N-representability conditions along a potential curve: starting from 6 electrons in 6 orbitals of azete

We compare three geometries.
A. Azete (C₃H₃N, SMILES C1=CN=C1, with its heavy atoms numbered from the left). Bond lengths in Å: C1–C2 1.33; C1–C4 1.53; C2–H6 1.07.
B. Azete, with its C1–C4 bond stretched from 1.53 to 1.90 Å. Bond lengths in Å: C1–C2 1.33; C2–H6 1.08.
C. Azete, with its C1–C4 bond stretched from 1.53 to 2.30 Å. Bond lengths in Å: C1–C2 1.34; C2–H6 1.09.

We keep 6 electrons in 6 localized RHF/6-31G* orbitals, and freeze the other 22. Filled in the mean field: 1 = σ(C2–H6), 2 = σ(C1–C4), 3 = π(C1–C2). Empty: 4 = π*(C1–C2), 5 = σ*(C1–C4), 6 = σ*(C2–H6).

H = Σ h_pq E_pq + ½ Σ (pq|rs)(E_pq E_rs − δ_qr E_ps), where E_pq = a_p†a_q + b_p†b_q, and a and b annihilate up and down electrons. Our bounds are for this finite model, defined by these rounded integrals, with h_pq = h_qp, (pq|rs) = (qp|rs) = (rs|pq) and all others zero. Repulsion integrals under 15 were replaced by their mean field. All energies are in millihartree. H leaves out the nuclear repulsion and the frozen electrons' energy, which change with the geometry, so only the gaps can be compared between geometries. Each integral is given at A/B/C.
h11 = −2621/−2602/−2581, h22 = −2639/−2224/−2001, h33 = −2329/−2272/−2230, h44 = −2110/−2039/−1977, h55 = −1757/−1779/−1592, h66 = −1681/−1679/−1684, h12 = 44/39/40, h15 = 0/−18/−25, h16 = −242/−239/−243, h25 = −179/−202/−233, h26 = 9/28/33, h34 = 55/81/100, h56 = 45/49/26
(11|11) = 711/708/703, (11|22) = 230/226/220, (11|33) = 361/366/380, (11|44) = 411/405/382, (11|55) = 233/231/219, (11|66) = 659/655/650, (22|22) = 694/554/487, (22|33) = 389/352/336, (22|44) = 389/356/370, (22|55) = 630/529/428, (22|66) = 236/233/229, (33|33) = 465/464/454, (33|44) = 470/468/460, (33|55) = 391/362/299, (33|66) = 357/363/379, (44|44) = 505/499/498, (44|55) = 394/370/318, (44|66) = 404/400/383, (55|55) = 625/549/479, (55|66) = 238/236/225, (66|66) = 666/660/654
(13|13) = 17/18/20, (14|14) = 32/30/24, (16|16) = 158/158/158, (23|23) = 19/0/16, (24|24) = 18/0/26, (25|25) = 153/156/136, (34|34) = 139/138/133, (45|45) = 16/0/0, (46|46) = 21/20/17
(11|12) = 20/20/0, (11|15) = 0/18/25, (11|16) = 19/17/15, (11|25) = 21/26/23, (11|26) = −21/−29/−29, (11|34) = −122/−120/−116, (22|12) = −23/−19/0, (22|16) = 37/36/35, (22|25) = 0/0/55, (22|26) = 34/29/25, (22|34) = 92/68/73, (33|16) = 74/75/79, (33|25) = 68/76/65, (33|34) = 0/0/−17, (44|16) = 92/91/84, (44|25) = 75/82/90, (55|12) = −21/−18/0, (55|16) = 38/37/33, (55|25) = 0/0/−43, (55|26) = 30/28/19, (55|34) = 95/76/37, (66|12) = 18/17/0, (66|15) = 0/16/22, (66|25) = 20/24/24, (66|26) = −23/−29/−29, (66|34) = −116/−115/−111
(13|14) = −23/−22/−21, (13|46) = −16/−16/−16, (14|36) = −16/−15/−15, (14|46) = 23/22/18, (16|34) = −38/−39/−39, (23|24) = 18/0/19, (23|45) = 15/0/0, (24|45) = 16/0/15, (25|34) = 44/49/51, (25|56) = 0/18/16, (26|34) = 0/0/16

We want one set of conditions that bounds the energy E of the lowest singlet well at all three geometries. Which are needed where? The variational 2-RDM (two-electron reduced density matrix) lower bound, or bootstrap, is a semidefinite program. Its unknowns are the one- and two-body moments (expectation values), and it minimizes ⟨H⟩ under conditions that the true state meets. The moments that it finds, the minimizer, need not be those of any state. They can be taken real, and averaged over spin rotations and the changes of orbitals' signs that leave H unchanged. We start with the sum rules ⟨N⟩ = 6, ⟨E_pq N⟩ = 6⟨E_pq⟩ and ⟨S²⟩ = 0, and with ⟨O†O⟩ ≥ 0 for every O that removes two electrons (the P condition), adds two (Q) or moves one (G). At each step we try further conditions, going on to larger ones, up to a limit, if none gains much. We shortlist them by their results, and from that list keep the cheapest that lowers the largest gap at least nine tenths as much as the best.

For orbital 1, say, α1 = a1†a1, β1 = b1†b1, α1′ = 1 − α1, n1 = E11, m1 = 2 − n1, S1 is its spin, and z1, s1 and d1 project on zero, single and double occupation. Numbers are computed in floating point unless they are called proved. Proved bounds are rounded outwards. Unproved energies and gains can be off by 1 in their last digit, as we round them so that they add up. Working uses the printed numbers, an expectation value given without working uses the unrounded moments, and a 0 may be a small number rounded.

The upper bounds come from trial states. Their main configurations are given as the number of electrons in each orbital, with their weights rounded down.
At A, the lowest singlet eigenvector is at −9521.077, with 222000 94.4%, 220200 3.6%, 202020 0.68%, 022002 0.65%, 211110 0.20%, 121101 0.19%.
At B, the lowest singlet eigenvector is at −8803.392, with 222000 92.9%, 220200 3.4%, 202020 2.2%, 022002 0.66%, 211110 0.34%, 121101 0.19%.
At C, the lowest singlet eigenvector is at −8383.841, with 222000 91.3%, 202020 3.4%, 220200 2.9%, 022002 0.67%, 211110 0.58%, 212010 0.37%.

Step 1. P, Q and G leave gaps of 3.832, 3.502 and 6.687.

We look at A. We show a few of the moments, rounded, in units of 10⁻⁴. We mostly pick ones that differ a lot from the trial state's, or that a test below depends on.
moment | meaning | trial state | minimizer
z1 | σ(C2–H6) empty | 72 | 91
m1m2 | holes in σ(C2–H6) times holes in σ(C1–C4) | 3 | 144
m1n5 | holes in σ(C2–H6) times electrons in σ*(C1–C4) | 3 | 125
m2n6 | holes in σ(C1–C4) times electrons in σ*(C2–H6) | 3 | 141
S1·S4 | spin correlation of σ(C2–H6) and π*(C1–C2) | 3 | 6
E61² | a pair from σ(C2–H6) to σ*(C2–H6) | −1654 | −1798
E41E63 | electrons from σ(C2–H6) to π*(C1–C2) and from π(C1–C2) to σ*(C2–H6) | 307 | 506
Against the trial state, the minimizer changes the terms of H that move no electrons by +4.84. Among the others, it saves most on moving a pair from σ(C2–H6) to σ*(C2–H6) (−2.28), then two electrons from σ(C2–H6) and π(C1–C2) to π*(C1–C2) and σ*(C2–H6) (−1.34), then a pair from π(C1–C2) to π*(C1–C2) (−1.22).
With K = n4 + n5 + n6 electrons excited, ⟨K(K − 1)⟩/⟨K⟩ would be 1 for double excitations alone. It is 1.05 in the trial state and 1.57 in the minimizer, whose excitations come in larger bunches.

To find the numbered tests, we scan thousands of simple inequalities at the minimizer, and pick a few that it breaks, favouring short ones with a large estimated gain.

(1) The spin of π*(C1–C2) can couple to σ(C2–H6) only while that holds one electron, and S1·S4 is −¾ in a singlet and ¼ in a triplet. So S1·S4 ≤ ¼ s1.
⟨¼ s1 − S1·S4⟩ = ¼(4) − 6 = −5, which is impossible. The trial state gives 2.5. Mixing in 5/7.5 ≈ 67% of the trial state would repair it, so alone it can close at most that much of the gap.

We look at B.
moment | meaning | trial state | minimizer
z1 | σ(C2–H6) empty | 73 | 95
m1m2 | holes in σ(C2–H6) times holes in σ(C1–C4) | 9 | 202
m2n6 | holes in σ(C1–C4) times electrons in σ*(C2–H6) | 10 | 206
S1·S3 | spin correlation of σ(C2–H6) and π(C1–C2) | −14 | −8
E61² | a pair from σ(C2–H6) to σ*(C2–H6) | −1676 | −1832
Against the trial state, the minimizer changes the terms of H that move no electrons by +4.66. Among the others, it saves most on moving a pair from σ(C2–H6) to σ*(C2–H6) (−2.46), then two electrons from σ(C1–C4) and π(C1–C2) to π*(C1–C2) and σ*(C1–C4) (−2.00), then two electrons from σ(C2–H6) and π(C1–C2) to π*(C1–C2) and σ*(C2–H6) (−1.27).
⟨K(K − 1)⟩/⟨K⟩ is 1.43, against 1.09 in the trial state.

(2) X = α1′ + α3′ − β1′ takes integer values, so X(X − 1) ≥ 0.
⟨½X(X − 1)⟩ = ⟨β1′ − α1′β1′ + α1′α3′ − β1′α3′⟩ = 96 − 95 + 27 − 32 = −4, which is impossible. The trial state gives 0.9. So alone it can close at most 4/4.9 ≈ 82% of the gap.

We look at C.
moment | meaning | trial state | minimizer
z1 | σ(C2–H6) empty | 75 | 100
m2n4 | holes in σ(C1–C4) times electrons in π*(C1–C2) | 159 | 668
n4n5 | electrons in π*(C1–C2) times electrons in σ*(C1–C4) | 139 | 650
E31E64 | electrons from σ(C2–H6) to π(C1–C2) and from π*(C1–C2) to σ*(C2–H6) | 219 | 329
E52E43 | electrons from σ(C1–C4) to σ*(C1–C4) and from π(C1–C2) to π*(C1–C2) | −1497 | −1939
Against the trial state, the minimizer changes the terms of H that move no electrons by +7.78. Among the others, it saves most on moving two electrons from σ(C1–C4) and π(C1–C2) to π*(C1–C2) and σ*(C1–C4) (−4.51), then a pair from σ(C2–H6) to σ*(C2–H6) (−2.65), then two electrons from σ(C1–C4) and π(C1–C2) to π*(C1–C2) and σ*(C2–H6) (−2.12).
⟨K(K − 1)⟩/⟨K⟩ is 1.85, against 1.09 in the trial state.

Erdahl's T2 condition is ⟨O†O + OO†⟩ ≥ 0 for any sum O of products of a creator followed by two annihilators. The three-body terms cancel.
(3) This tests the amplitude for moving two electrons from σ(C2–H6) and π*(C1–C2) to π(C1–C2) and σ*(C2–H6) with the T2 operators u = b1†a1b4 and v = b1†a3b6, writing (u,v) for ⟨u†v + vu†⟩.
(u,u) = ⟨α1β1′β4 + α1′β1β4′⟩ = ⟨α1′ − α1′β1′ − α1′β4 + β1′β4⟩ = 103 − 100 − 42 + 34 = −5, which is already impossible
(v,v) = ⟨β1′α3β6 + β1α3′β6′⟩ = ⟨α3′ − β1′α3′ + β1′β6 − α3′β6⟩ = 404 − 41 + 100 − 41 = 422
(u,v) = ⟨a3†b6†b4a1⟩ = 83
For O = 6u − v, (O,O) = 36(−5) + 422 − 12(83) = −754, which is impossible. The trial state gives 147. So alone it can close at most 754/901 ≈ 84% of the gap.

(4) W = 2 S1·S3 − 3 S1·S4 vanishes unless σ(C2–H6) has an unpaired electron. If only orbital 3 has one too, W ≥ −3/2, and if only 4 has, W ≥ −¾. If both have, W is −¼ in the quartet and ¼ ± ½√19 in the doublets. So, rounding down, W ≥ −2 s1.
⟨2 s1 + 2 S1·S3 − 3 S1·S4⟩ = 2(5) + 2(−12) − 3(13) = −53, which is impossible. The trial state gives 5.5.

T1 is like T2, but for products of three annihilators. Braces limit O to some orbitals. Three sets in braces give the orbitals for each of O's three factors. Doublet or quartet limits O to that spin. We can ask that a few orbitals have a positive reduced density matrix, with only the electron numbers and spins that the other orbitals can complete. Its higher moments are new unknowns, shared with any other condition on those orbitals.
A condition's cost is its number of Lagrange multipliers: one for an equation or inequality, and r(r + 1)/2 for each spin block with r rows, which makes 2034 for P, Q and G. Its gain is the rise in the bound when we add it and solve again.
To search for good orbitals for a type of condition, we estimate the gains of many choices at one geometry, solve with up to three of the most promising, and list the best at that geometry. Other candidates may just take the orbitals of a numbered test. In all we solve with 14 conditions, and list 9.
condition | cost | gain at A | gain at B | gain at C | largest gap
(1) alone | 1 | 0.095 | 0.155 | 0.148 | 6.539
(2) alone | 1 | 0.108 | 0.127 | 0.080 | 6.607
(3) alone | 1 | 0.572 | 0.593 | 0.470 | 6.217
T2 on {1,3} | 39 | 0.108 | 0.127 | 0.080 | 6.607
T2 on {2,5,6}†{2}{3,4} | 99 | 0.247 | 0.000 | 1.220 | 5.467
density matrix of {1,3,4} | 105 | 0.897 | 0.936 | 0.517 | 6.170
T1 on {1,3,4,6} | 220 | 2.514 | 2.374 | 1.962 | 4.725
T1 on {2,3,4,5} | 220 | 0.709 | 0.038 | 1.900 | 4.787
quartet T2 on {2,4,5,6}†{2,4,5}{3,4,5} | 300 | 0.702 | 0.093 | 2.108 | 4.579
We keep T1 on {1,3,4,6}, and the gaps become 1.318, 1.128 and 4.725.

Step 2. The largest gap is at C.
moment | meaning | trial state | minimizer
z2 | σ(C1–C4) empty | 370 | 418
m2n4 | holes in σ(C1–C4) times electrons in π*(C1–C2) | 159 | 732
n4n5 | electrons in π*(C1–C2) times electrons in σ*(C1–C4) | 139 | 719
E42E54 | electrons from σ(C1–C4) to π*(C1–C2) and from π*(C1–C2) to σ*(C1–C4) | 31 | −100
E52E43 | electrons from σ(C1–C4) to σ*(C1–C4) and from π(C1–C2) to π*(C1–C2) | −1497 | −1871
⟨K(K − 1)⟩/⟨K⟩ is 1.90, against 1.09 in the trial state.

(5) This tests the amplitude for moving an electron from σ(C1–C4) to σ*(C1–C4) with the T2 operators u = b2†a2a5 and v = b4†a2a4.
(u,u) = ⟨α2β2′α5 + α2′β2α5′⟩ = ⟨α2′ − α2′β2′ − α2′α5 + β2′α5⟩ = 463 − 418 − 458 + 410 = −3, which is already impossible
(v,v) = ⟨α2α4β4′ + α2′α4′β4⟩ = ⟨α4 − α2′α4 + α2′β4 − α4β4⟩ = 407 − 173 + 193 − 351 = 76
(u,v) = ⟨−a5†b4†b2a4⟩ = 49
For O = 3u − v, (O,O) = 9(−3) + 76 − 6(49) = −245, which is impossible. The trial state gives 62.

(6) X = α3′ + β5 − α4 takes integer values, so X(X − 1) ≥ 0.
⟨½X(X − 1)⟩ = ⟨α4 − α3′α4 + α3′β5 − α4β5⟩ = 407 − 396 + 165 − 191 = −15, which is impossible. The trial state gives 9.3. So alone it can close at most 15/24.3 ≈ 62% of the gap.

We solve with 11 conditions, and list 7.
condition | cost | gain at A | gain at B | gain at C | largest gap
(6) alone | 1 | 0.000 | 0.000 | 0.037 | 4.688
T2 on {2,5} | 39 | 0.001 | 0.000 | 0.028 | 4.697
T2 on {2,4}†{2}{4,5} | 46 | 0.006 | 0.000 | 0.319 | 4.406
density matrix of {3,4,5} | 105 | 0.167 | 0.008 | 0.896 | 3.829
T1 on {4,5}{2,3,5}{2,4,5} | 146 | 0.440 | 0.018 | 1.418 | 3.307
T1 on {2,3,4,5} | 220 | 0.502 | 0.028 | 1.766 | 2.959
quartet T2 on {2,4,5,6}†{2,4,5}{3,4,5} | 300 | 0.565 | 0.072 | 1.976 | 2.749
We keep quartet T2 on {2,4,5,6}†{2,4,5}{3,4,5}, and the gaps become 0.753, 1.056 and 2.749.

Step 3. The largest gap is at C.
moment | meaning | trial state | minimizer
m1m2 | holes in σ(C2–H6) times holes in σ(C1–C4) | 16 | 215
m1n5 | holes in σ(C2–H6) times electrons in σ*(C1–C4) | 17 | 215
m3n4 | holes in π(C1–C2) times electrons in π*(C1–C2) | 1346 | 1388
E53² | a pair from π(C1–C2) to σ*(C1–C4) | 42 | 184
E62E43 | electrons from σ(C1–C4) to σ*(C2–H6) and from π(C1–C2) to π*(C1–C2) | −333 | −961
⟨K(K − 1)⟩/⟨K⟩ is 1.33, against 1.09 in the trial state.

(7) This tests the amplitude for moving a pair from π(C1–C2) to π*(C1–C2) with the T2 operators u = b5†a3a4, v = b4†a3a5 and w = b3†a4a5.
(u,u) = ⟨α3α4β5′ + α3′α4′β5⟩ = ⟨α4 − α3′α4 + α3′β5 − α4β5⟩ = 386 − 372 + 36 − 45 = 5
(v,v) = ⟨α3β4′α5 + α3′β4α5′⟩ = ⟨α5 + α3′β4 − α3′α5 − β4α5⟩ = 440 + 322 − 34 − 45 = 683
(w,w) = ⟨β3′α4α5 + β3α4′α5′⟩ = ⟨1 − β3′ − α4 − α5 + β3′α4 + β3′α5 + α4α5⟩ = 10000 − 377 − 386 − 440 + 322 + 36 + 37 = 9192
(u,v) = ⟨−a5†b5†b4a4⟩ = −50
(u,w) = ⟨a5†b5†b3a3⟩ = 92
(v,w) = ⟨−a4†b4†b3a3⟩ = 1727
For O = 20u + 4v − w, (O,O) = 400(5) + 16(683) + 9192 + 160(−50) − 40(92) − 8(1727) = −3376, which is impossible. The trial state gives 3553. So alone it can close at most 3376/6929 ≈ 49% of the gap.

T2′ extends T2 by letting each of its two squares add its own single annihilators, on any of the same orbitals, to O.
We solve with 22 conditions, and list 9.
condition | cost | gain at A | gain at B | gain at C | largest gap
(7) alone | 1 | 0.000 | 0.000 | 0.049 | 2.700
(7) with any coefficients | 6 | 0.000 | 0.000 | 0.058 | 2.691
quartet T2 on {2,3,4,6}†{1,6}{2,6} | 78 | 0.000 | 0.000 | 0.163 | 2.586
T2 on {1,2,4}†{6}{1,2} | 99 | 0.006 | 0.000 | 0.100 | 2.649
T1 on {2,5}{2,6}{1,2,5} | 101 | 0.068 | 0.122 | 0.183 | 2.566
T1 on {1,2,5,6} | 220 | 0.111 | 0.180 | 0.493 | 2.256
T2′ on {1,2,5,6}†{1,6}{2,6} | 744 | 0.013 | 0.041 | 0.336 | 2.413
T1 on {1,2,4}{1,2,3,6}{1,3,4,6} | 796 | 0.159 | 0.166 | 0.841 | 1.908
density matrix of {1,2,5,6} | 860 | 0.261 | 0.359 | 1.217 | 1.532
We keep the density matrix of {1,2,5,6}, and the gaps become 0.492, 0.697 and 1.532.

Step 4. The largest gap is at C. The unit is now 10⁻⁵.
moment | meaning | trial state | minimizer
d4 | π*(C1–C2) doubly occupied | 3197 | 3268
S2·S4 | spin correlation of σ(C1–C4) and π*(C1–C2) | 46 | 124
S3·S4 | spin correlation of π(C1–C2) and π*(C1–C2) | −574 | −637
S4·S5 | spin correlation of π*(C1–C2) and σ*(C1–C4) | −55 | −159
E52E43 | electrons from σ(C1–C4) to σ*(C1–C4) and from π(C1–C2) to π*(C1–C2) | −14967 | −16592

(8) This tests the amplitude for moving two electrons from σ(C2–H6) and π*(C1–C2) to π(C1–C2) and σ*(C2–H6) with the T2 operators u = b4†a3a4, v = b1†a1a3 and w = b6†a1a4.
(u,u) = ⟨α3α4β4′ + α3′α4′β4⟩ = ⟨α4 − α3′α4 + α3′β4 − α4β4⟩ = 3769 − 3669 + 3244 − 3268 = 76
(v,v) = ⟨α1β1′α3 + α1′β1α3′⟩ = ⟨β1′ − α1′β1′ + α1′α3′ − β1′α3′⟩ = 904 − 782 + 48 − 156 = 14
(w,w) = ⟨α1α4β6′ + α1′α4′β6⟩ = ⟨α4 − α1′α4 + α1′β6 − α4β6⟩ = 3769 − 106 + 794 − 179 = 4278
(u,v) = ⟨a1†b4†b1a4⟩ = −41
(u,w) = ⟨−a3†b6†b4a1⟩ = −560
(v,w) = ⟨−a3†b6†b1a4⟩ = 114
For O = 9u + 8v + w, (O,O) = 81(76) + 64(14) + 4278 + 144(−41) + 18(−560) + 16(114) = −2830, which is impossible. The trial state gives 1495.

We solve with 29 conditions, and list 11. From a long list like this one we also drop some at random, but never the best of all at that geometry.
condition | cost | gain at A | gain at B | gain at C | largest gap
(8) with any coefficients | 6 | 0.000 | 0.000 | 0.022 | 1.510
T1 on {5}{2,3,4,6}{2,3,4,5,6} | 231 | 0.016 | 0.003 | 0.106 | 1.426
T2 on {1,4,6}†{1,3}{1,4} | 276 | 0.003 | 0.000 | 0.023 | 1.509
T2 on {2,3,5} | 423 | 0.015 | 0.000 | 0.038 | 1.494
T2 on {1,3,4}†{1,6}{1,3,4,6} | 786 | 0.032 | 0.027 | 0.141 | 1.391
density matrix of {2,3,4,5} | 860 | 0.141 | 0.212 | 0.444 | 1.088
T1 on {1,2,3,4,6} | 875 | 0.058 | 0.039 | 0.334 | 1.198
quartet T2 on {2,3,4,6}†{1,3,4,5,6}{2,3,4,5,6} | 1830 | 0.084 | 0.039 | 0.287 | 1.245
T2 on {2,3,4,5}†{2,4,5}{2,3,4,5} | 2130 | 0.059 | 0.008 | 0.205 | 1.327
all of T1 | 2695 | 0.132 | 0.104 | 0.711 | 0.821
quartet T2 on {1,2,4,5,6}†{1,3,4,5,6}{2,3,4,5,6} | 2850 | 0.097 | 0.077 | 0.385 | 1.147
We keep all of T1, and the gaps become 0.360, 0.593 and 0.821.

Step 5. The largest gap is at C. The unit is now 10⁻⁴.
moment | meaning | trial state | minimizer
m2m3 | holes in σ(C1–C4) times holes in π(C1–C2) | 141 | 108
m2n4 | holes in σ(C1–C4) times electrons in π*(C1–C2) | 159 | 126
n4n5 | electrons in π*(C1–C2) times electrons in σ*(C1–C4) | 139 | 106
E52E43 | electrons from σ(C1–C4) to σ*(C1–C4) and from π(C1–C2) to π*(C1–C2) | −1497 | −1648
E61E43 | electrons from σ(C2–H6) to σ*(C2–H6) and from π(C1–C2) to π*(C1–C2) | 610 | 658

We solve with 8 conditions, and list 4.
condition | cost | gain at A | gain at B | gain at C | largest gap
quartet T2 on {1,2,3,4,6}†{2,4,5,6}{3,4,5,6} | 1275 | 0.020 | 0.001 | 0.010 | 0.811
density matrices of {1,3,4,6} and {2,3,4,5} | 1720 | 0.125 | 0.252 | 0.199 | 0.622
T2 on {2,3,4,5} | 2380 | 0.012 | 0.041 | 0.015 | 0.806
quartet T2 | 4095 | 0.030 | 0.014 | 0.039 | 0.782
We keep the density matrices of {1,3,4,6} and {2,3,4,5}, and the gaps become 0.235, 0.341 and 0.622.

The non-parallelity error, the largest gap less the smallest, has gone from 3.185 to 0.387. For comparison, P, Q and G would leave 0.419, 0.683 and 1.043 with all of T1 at a cost of 2695, or 0.040, 0.126 and 0.193 with all of T2′ at a cost of 30201.

For the conditions that we kept, the Lagrange multipliers write H as a constant plus terms with nonnegative expectation values (a sum-of-squares certificate, too long to print). Rounding them and the trial states, checking in exact arithmetic and rounding the result outwards proves −9521.313 ≤ E(A) ≤ −9521.076, −8803.733 ≤ E(B) ≤ −8803.391 and −8384.463 ≤ E(C) ≤ −8383.840.
Evaluating the certificate in the trial state shows where the remaining gap at C is, rounded so as to add up: 0.002 in P, 0.005 in Q, 0.473 in G, 0.037 in the density matrix of {1,2,5,6}, 0.066 in all of T1 and 0.039 in the density matrices of {1,3,4,6} and {2,3,4,5}. The other conditions have under 0.001 each.